Ising diamond chain, with J₁, J₂, J₃, J₄, J₅ and h

Each cell of an infinite diamond chain has spins a, b and c, each ±1. A prime marks a spin of the previous cell. The energy is the sum over cells of w = J₁bc + J₂(ab + ac′) + J₃(ac + ab′) + J₄aa′ + J₅aa′b′c′ − h(a + b + c). Bound the least energy per cell, E₀, over all sequences, for (J₁, J₂, J₃, J₄, J₅, h) = (3, −1, 2, 1, 2, 7), (3, 2, −1, 2, 1, 4) and (3, −2, 2, 2, 1, 9).

A sequence is a walk v → v′ on 8 states, the last cell, and w(x) is the cost of appending x. For any function u, u(v′) − u(v) telescopes, so E₀ ≥ min [w + u(v′) − u(v)] over all steps. Any cycle's mean cost is an upper bound, and the best u reaches the minimum mean cycle.

For (3, −1, 2, 1, 2, 7), no step is cheaper than appending +++ to +−+, so E₀ ≥ 3 − 2 + 1 − 2 − 21 = −21. Let fₖ(v) = min [w + fₖ₋₁(v′)], with f₀ = 0, be the least cost of k steps from v.

v | w(+++) | w(++−) | w(+−+) | w(+−−) | w(−++) | w(−+−) | w(−−+) | w(−−−) | f₁ | f₂ | f₃ | f₄
+++ | −13 | −9 | −3 | 13 | −9 | 3 | −3 | 21 | −13 | −28 | −41 | −56
++− | −15 | −11 | −5 | 11 | −7 | 5 | −1 | 23 | −15 | −28 | −43 | −56
+−+ | −21 | −17 | −11 | 5 | −1 | 11 | 5 | 29 | −21 | −34 | −49 | −62
+−− | −15 | −11 | −5 | 11 | −7 | 5 | −1 | 23 | −15 | −28 | −43 | −56
−++ | −19 | −15 | −9 | 7 | −3 | 9 | 3 | 27 | −19 | −32 | −47 | −60
−+− | −13 | −9 | −3 | 13 | −9 | 3 | −3 | 21 | −13 | −28 | −41 | −56
−−+ | −19 | −15 | −9 | 7 | −3 | 9 | 3 | 27 | −19 | −32 | −47 | −60
−−− | −21 | −17 | −11 | 5 | −1 | 11 | 5 | 29 | −21 | −34 | −49 | −62

Cutting the walk into free pieces of k steps gives E₀ ≥ min fₖ/k = −21, −17, −49/3, −31/2. Karp's algorithm finds the cycle (+++ −++), which gives E₀ ≤ −14, leaving gaps of 16%, 7.0%, 5.4%, 3.5%. Gaps are relative to the full range of the energy per cell, from the minimum to the maximum mean cycle, 43. Take u = min [fₖ + 14k] over k = 0 to 4. Then no excess Δ = w + u(v′) − u(v) + 14 is negative:

v | u | Δ(+++) | Δ(++−) | Δ(+−+) | Δ(+−−) | Δ(−++) | Δ(−+−) | Δ(−−+) | Δ(−−−)
+++ | 0 | 1 | 4 | 4 | 26 | 0 | 17 | 6 | 28
++− | −1 | 0 | 3 | 3 | 25 | 3 | 20 | 9 | 31
+−+ | −7 | 0 | 3 | 3 | 25 | 15 | 32 | 21 | 43
+−− | −1 | 0 | 3 | 3 | 25 | 3 | 20 | 9 | 31
−++ | −5 | 0 | 3 | 3 | 25 | 11 | 28 | 17 | 39
−+− | 0 | 1 | 4 | 4 | 26 | 0 | 17 | 6 | 28
−−+ | −5 | 0 | 3 | 3 | 25 | 11 | 28 | 17 | 39
−−− | −7 | 0 | 3 | 3 | 25 | 15 | 32 | 21 | 43

Δ vanishes along −++ → +++ → −++, which repeats (+++ −++), so E₀ = J₁ − J₄ − J₅ − 2h = −14. No other cycle ties. A cheapest fault, …(+++ −++) +++ +++ −++ (+++ −++)…, pays 1 on +++ → +++. Now vary h ≥ 0 alone. As E₀ is concave, certificates at the crossings and limits (not shown) prove the whole table.

a ground state | E₀ | range
(++− −−+) | −8 | 0 ≤ h ≤ 4
(+++ −++) | −2h | 4 ≤ h ≤ 8
(+++) | 8 − 3h | h ≥ 8

For (3, 2, −1, 2, 1, 4), no step is cheaper than appending +−+ to −+−, so E₀ ≥ −3 − 4 − 2 − 2 + 1 − 4 = −14.

v | w(+++) | w(++−) | w(+−+) | w(+−−) | w(−++) | w(−+−) | w(−−+) | w(−−−) | f₁ | f₂ | f₃ | f₄
+++ | −4 | 0 | −6 | 10 | −6 | −6 | 0 | 12 | −6 | −20 | −26 | −40
++− | −10 | −6 | −12 | 4 | 0 | 0 | 6 | 18 | −12 | −18 | −32 | −38
+−+ | −4 | 0 | −6 | 10 | −6 | −6 | 0 | 12 | −6 | −20 | −26 | −40
+−− | −6 | −2 | −8 | 8 | −4 | −4 | 2 | 14 | −8 | −18 | −28 | −38
−++ | −10 | −6 | −12 | 4 | 0 | 0 | 6 | 18 | −12 | −18 | −32 | −38
−+− | −12 | −8 | −14 | 2 | 2 | 2 | 8 | 20 | −14 | −20 | −34 | −40
−−+ | −6 | −2 | −8 | 8 | −4 | −4 | 2 | 14 | −8 | −18 | −28 | −38
−−− | −12 | −8 | −14 | 2 | 2 | 2 | 8 | 20 | −14 | −20 | −34 | −40

So E₀ ≥ min fₖ/k = −14, −10, −34/3, −10. Karp's algorithm finds the cycle (+−+ −+−), which gives E₀ ≤ −10, leaving gaps of 13%, 0, 4.4%, 0. Gaps are relative to the full range, 30. Take u = min [fₖ + 10k] over k = 0 to 4. Then no excess Δ = w + u(v′) − u(v) + 10 is negative:

v | u | Δ(+++) | Δ(++−) | Δ(+−+) | Δ(+−−) | Δ(−++) | Δ(−+−) | Δ(−−+) | Δ(−−−)
+++ | 0 | 6 | 8 | 4 | 20 | 2 | 0 | 10 | 18
++− | −2 | 2 | 4 | 0 | 16 | 10 | 8 | 18 | 26
+−+ | 0 | 6 | 8 | 4 | 20 | 2 | 0 | 10 | 18
+−− | 0 | 4 | 6 | 2 | 18 | 4 | 2 | 12 | 20
−++ | −2 | 2 | 4 | 0 | 16 | 10 | 8 | 18 | 26
−+− | −4 | 2 | 4 | 0 | 16 | 14 | 12 | 22 | 30
−−+ | 0 | 4 | 6 | 2 | 18 | 4 | 2 | 12 | 20
−−− | −4 | 2 | 4 | 0 | 16 | 14 | 12 | 22 | 30

Δ vanishes along −+− → +−+ → −+−, which repeats (+−+ −+−), so E₀ = 2J₃ + J₅ − J₁ − 2J₂ − J₄ = −10. No other cycle ties. A cheapest fault, …(+−+ −+−) +++ −+− (+−+ −+−)…, pays 2 on −+− → +++. Now vary h ≥ 0 alone.

a ground state | E₀ | range
(+−+ −+−) | −10 | 0 ≤ h ≤ 5
(+++ −++) | −2h | 5 ≤ h ≤ 8
(+++) | 8 − 3h | h ≥ 8

For (3, −2, 2, 2, 1, 9), no step is cheaper than appending +++ to −−+, so E₀ ≥ 3 − 4 − 2 + 1 − 27 = −29.

v | w(+++) | w(++−) | w(+−+) | w(+−−) | w(−++) | w(−+−) | w(−−+) | w(−−−) | f₁ | f₂ | f₃ | f₄
+++ | −21 | −13 | −5 | 15 | −9 | 7 | −1 | 27 | −21 | −42 | −63 | −84
++− | −19 | −11 | −3 | 17 | −11 | 5 | −3 | 25 | −19 | −40 | −61 | −82
+−+ | −27 | −19 | −11 | 9 | −3 | 13 | 5 | 33 | −27 | −48 | −69 | −90
+−− | −21 | −13 | −5 | 15 | −9 | 7 | −1 | 27 | −21 | −42 | −63 | −84
−++ | −27 | −19 | −11 | 9 | −3 | 13 | 5 | 33 | −27 | −48 | −69 | −90
−+− | −21 | −13 | −5 | 15 | −9 | 7 | −1 | 27 | −21 | −42 | −63 | −84
−−+ | −29 | −21 | −13 | 7 | −1 | 15 | 7 | 35 | −29 | −50 | −71 | −92
−−− | −27 | −19 | −11 | 9 | −3 | 13 | 5 | 33 | −27 | −48 | −69 | −90

So E₀ ≥ min fₖ/k = −29, −25, −71/3, −23. Karp's algorithm finds the cycle (+++), which gives E₀ ≤ −21, leaving gaps of 15%, 7.4%, 4.9%, 3.7%. Gaps are relative to the full range, 54. Take u = min [fₖ + 21k] over k = 0 to 4. Then no excess Δ = w + u(v′) − u(v) + 21 is negative:

v | u | Δ(+++) | Δ(++−) | Δ(+−+) | Δ(+−−) | Δ(−++) | Δ(−+−) | Δ(−−+) | Δ(−−−)
+++ | 0 | 0 | 8 | 10 | 36 | 6 | 28 | 12 | 42
++− | 0 | 2 | 10 | 12 | 38 | 4 | 26 | 10 | 40
+−+ | −6 | 0 | 8 | 10 | 36 | 18 | 40 | 24 | 54
+−− | 0 | 0 | 8 | 10 | 36 | 6 | 28 | 12 | 42
−++ | −6 | 0 | 8 | 10 | 36 | 18 | 40 | 24 | 54
−+− | 0 | 0 | 8 | 10 | 36 | 6 | 28 | 12 | 42
−−+ | −8 | 0 | 8 | 10 | 36 | 22 | 44 | 28 | 58
−−− | −6 | 0 | 8 | 10 | 36 | 18 | 40 | 24 | 54

Δ vanishes along +++ → +++, which repeats (+++), so E₀ = J₁ + 2J₂ + 2J₃ + J₄ + J₅ − 3h = −21. No other cycle ties. A cheapest fault, …(+++) −++ +++ (+++)…, pays 6 on +++ → −++. Now vary J₃ alone.

a ground state | E₀ | range
(+++) | 2J₃ − 25 | J₃ ≤ 7/2
(+++ −++) | −18 | 7/2 ≤ J₃ ≤ 5
(++− −−+) | −8 − 2J₃ | J₃ ≥ 5